The magnetization curve of the spin-(½, ½, 2) Heisenberg twisted AB₂ chain

Each cell n ∈ ℤ has spins aₙ, bₙ and cₙ of lengths ½, ½ and 2 (ħ = 1), and

H = H₀ − h Sᶻ_total, with H₀ = Σₙ [aₙ·bₙ + cₙ·aₙ₊₁ − aₙ·cₙ − bₙ·aₙ₊₁].

Bound M, the ground state's Sᶻ per cell, for h ≥ 0.

Bounds on energies, M and h are rounded outwards (lower ones down, upper ones up). Widths come from the printed bounds.

Let e(h) be the ground-state energy per cell. At h = 1.6, the translates of

K = a₂·b₂ + 0.5 c₁·a₂ + 0.5 c₂·a₃ − a₂·c₂ − b₂·a₃ − 0.6 aᶻ₂ − aᶻ₃ − 1.6 bᶻ₂ − 0.5 cᶻ₁ − 1.1 cᶻ₂

add up to H. The lowest sectors of K begin at −4.824 for total Sᶻ = 5/2 (20 states), −5.138 for 7/2 (12), −5.148 for 9/2 (5) and −4.8 for 11/2 (1). So e(1.6) ≥ −5.148.

Below, L ≤ e comes in the same way from clusters of up to eight spins, with optimized weights. These are separate certificates, which are not printed, and L(1.6) = −5.119 improves on the bound from K. A matrix-product state with ⟨H₀⟩ ≤ ε and magnetization m (both rounded safely) gives e ≤ U = ε − hm, rounded up. Reversing all spins shows that M ≥ 0 for h > 0. A ground state at h is a trial state at h′, so (h′ − h)M ≤ U(h) − L(h′), and the best h′ on each side gives the last column. A cluster certificate proves M = 3 for h > 2.237.

h | ε | m | U | L | proved M
0 | −2.8375 | 0 | −2.8375 | −2.878 | within ±0.42
0.2 | −2.7922 | 0.4252 | −2.8772 | −2.921 | 0 to 0.88
0.4 | −2.6554 | 0.8835 | −3.0088 | −3.053 | 0.43 to 1.30
0.6 | −2.4606 | 1.2759 | −3.2261 | −3.268 | 0.86 to 1.66
0.8 | −2.2453 | 1.5854 | −3.5136 | −3.558 | 1.22 to 1.92
1 | −2.0342 | 1.8212 | −3.8554 | −3.896 | 1.48 to 2.07
1.2 | −1.8388 | 2 | −4.2388 | −4.282 | 1.71 to 2.21
1.4 | −1.7127 | 2.0936 | −4.6437 | −4.683 | 1.86 to 2.35
1.6 | −1.4624 | 2.2604 | −5.079 | −5.119 | 1.99 to 2.51
1.8 | −1.1626 | 2.4367 | −5.5486 | −5.581 | 2.16 to 2.66
2 | −0.7995 | 2.6276 | −6.0547 | −6.082 | 2.36 to 2.79
2.2 | −0.2723 | 2.8775 | −6.6028 | −6.6125 | 2.60 to 2.99
2.4 | 0 | 3 | −7.2 | −7.2 | 3

The trial magnetization rises at every step of this grid until it saturates.

At h = 1.2, the rows 1 and 1.6 give (−3.896 + 4.2388)/0.2 ≤ M ≤ (−4.2388 + 5.119)/0.4. That interval depends on the cluster (a run of sites in the order a₁, b₁, c₁, a₂, …) as follows. The row c₁…a₃ beats the −5.148 of K on the same cluster, because K has simple weights in place of the optimal ones.

best of up to three clusters of each length, by the sum of both L | L(1) | L(1.6) | M(1.2) | width, as a part of saturation | time
a₁…a₂ | −4.187 | −5.231 | 0.25 to 2.49 | 75% | 0.07 s
c₁…a₃ | −3.968 | −5.142 | 1.35 to 2.26 | 30% | 0.1 s
b₁…a₃ | −3.937 | −5.14 | 1.50 to 2.26 | 25% | 0.2 s
c₁…c₃ | −3.912 | −5.134 | 1.63 to 2.24 | 20% | 0.7 s
first table (up to 8 spins) | −3.896 | −5.119 | 1.71 to 2.21 | 17% | 2 s

The rounded table can't prove an exactly flat plateau, but it limits how wide one can be. A state of magnetization M has ⟨H₀⟩ ≥ L + hM for every row of the first table. To be a ground state it must lie at or below every trial energy, which is possible only between the fields listed here for chosen values of M.

M | ⟨H₀⟩ ≥ | lowest h | highest h
0 | −2.878 | 0 | (−2.7922 + 2.878)/0.4252 ≤ 0.21
1 | −2.653 | (−2.653 + 2.7922)/(1 − 0.4252) ≥ 0.24 | (−2.2453 + 2.653)/(1.5854 − 1) ≤ 0.70
2 | −1.882 | (−1.882 + 2.2453)/(2 − 1.5854) ≥ 0.87 | (−1.4624 + 1.882)/(2.2604 − 2) ≤ 1.62